A moment hierarchy for spins 1 on a polyhedron of 4 triangles, 2 quadrilaterals and 12 pentagons

All 24 sites have spin s = 1. H = Σ J Sᵢ·Sⱼ over 40 bonds:
J = 1 on the path 1–2–…–24, 1–6, 1–9, 2–11, 3–5, 4–12, 5–14, 6–22, 7–24, 8–10, 10–19, 11–18, 13–17, 14–22, 15–20, 16–18, 19–24, 21–23
It has 2.8×10¹¹ states and 8 site symmetries. Enclose its ground-state energy E₀.

Bounds are rounded outwards (lower ones down, upper ones up). Gaps and percentages come from the printed bounds.

Luttinger–Tisza. As a matrix, J + diag(μ) ⪰ 0 for μ = 2.16 on {1,2,7,12,13,15,20,24}, 1.87 on {3,4,8,9,16,17,21,23}, 2.83 on {5,10,18,22} and 3.19 on {6,11,14,19}. Then H + ½Σ μSᵢ² is a sum of squares, and E₀ ≥ −½Σ μ s(s+1) = −½(8×2.16×2 + 8×1.87×2 + 4×2.83×2 + 4×3.19×2) ≥ −56.320. With s² instead, unentangled states have ⟨H⟩ ≥ −28.160.

Or split H into solvable pieces and their symmetry images, and add up the minima. S(A) sums the spins on the sites A:
  0.5 S₁·S(2,6,9) ≥ −0.5×1×(3 + 1) = −2 [8 images]
  S(5,22)·S(6,14) ≥ −2×(2 + 1) = −6; likewise S(10,18)·S(11,19)
  0.5 S₁·S(6,9) ≥ −0.5×1×(2 + 1) = −1.5 [8 images]
  0.5 S(3,4,5)² ≥ 0; likewise S(8,9,10)², S(16,17,18)² and S(21,22,23)²
Pairs in several pieces get their full J: 2×0.5 = 1 on 1–2, 1–6, 1–9 (and pairs equivalent by symmetry). Subtract the squares' s(s+1) terms, 6×2 = 12. So E₀ ≥ −8×2 − 2×6 − 8×1.5 − 12 = −52. Luttinger–Tisza's optimum would make S(5,22)·S(6,14) ≈ −7.8, below its minimum.

Singlets on 1–2, 3–4, 5–14, 6–22, 7–24, 8–9, 10–19, 11–18, 12–13, 15–20, 16–17, 21–23 give E₀ ≤ −12×2 = −24.

Matrix-product states of spin 0 keeping 10, 30, 100 and 300 multiplets (61 s) certify E₀ ≤ −35.586, −37.071, −37.595 and −37.719. From below, minimize ⟨H⟩ over moments that obey ⟨O†O⟩ ≥ 0 for O in a growing span of operators, and two commutator conditions that any ground state meets. Quadratics are Sᵢ·Sⱼ, Sᵢ×Sⱼ and the symmetric traceless tensors SᵢᵃSⱼᵇ (also with i = j). Gaps are relative to the best trial energy, −37.719:
  the identity and the 24 spins, which is Luttinger–Tisza with the best μ (43 moments, <0.1 s): E₀ ≥ −56.226, gap 49%
  + quadratics on the 40 bonds (497 moments, 0.3 s): E₀ ≥ −40.956, gap 8.6%
  + ⟨[H, Sᵢ·Sⱼ×Sₖ]⟩ = 0 on connected sites, where it needs no new moments (497 moments, 0.2 s): no gain at this precision
  + ⟨[O†, [H, O]]⟩ ≥ 0 on bonds (509 moments, 0.4 s): no gain at this precision
So −1.7065 ≤ E₀/24 ≤ −1.5716. Entanglement gains at least −28.16 + 37.719 = 9.559, and the enclosure's width, 3.237, is 34% of that.

The quadratics gain 15.27 in reaching −40.956. That bound falls to −44.508 (23% of the gain lost) without Sᵢ·Sⱼ, falls to −55.647 (96% of the gain lost) without Sᵢ×Sⱼ and barely changes without the tensors.

Uncertified mean ⟨Sᵢ·Sⱼ⟩ in the last relaxation (trial state in brackets), for 60 of the 276 pairs:
  distance 1: −1.066 (−1.014) on 4 pairs like 1–2, −0.925 (−0.649) on 8 pairs like 1–6, −1.360 (−1.366) on 8 pairs like 1–9, −0.914 (−0.934) on 4 pairs like 3–4, −0.653 (−0.466) on 8 pairs like 3–5, −1.191 (−1.260) on 8 pairs like 5–6
  distance 2: 0.537 (0.531) on 8 pairs like 1–3
  distance 3: −0.565 (−0.578) on 8 pairs like 1–4
  distance 4: 0.110 (−0.161) on 4 pairs like 1–13
The pieces' gap of 38% arises as the trial state's unrounded correlations give 0.5 S₁·S(2,6,9) ≈ −1.51 against −2, S(5,22)·S(6,14) ≈ −5.04 against −6, 0.5 S₁·S(6,9) ≈ −1.01 against −1.5 and 0.5 S(3,4,5)² ≈ 1.1 against 0.

With ⟨H⟩ at most the trial energy, quadratics and commutators certify that in any ground state ⟨Sᵢ·Sⱼ⟩, averaged over the 8 pairs like 3–5, is in [−1.37, 0.213], which leaves its sign open. Likewise S(S+1) ≤ 72.6, so the total spin is at most 8.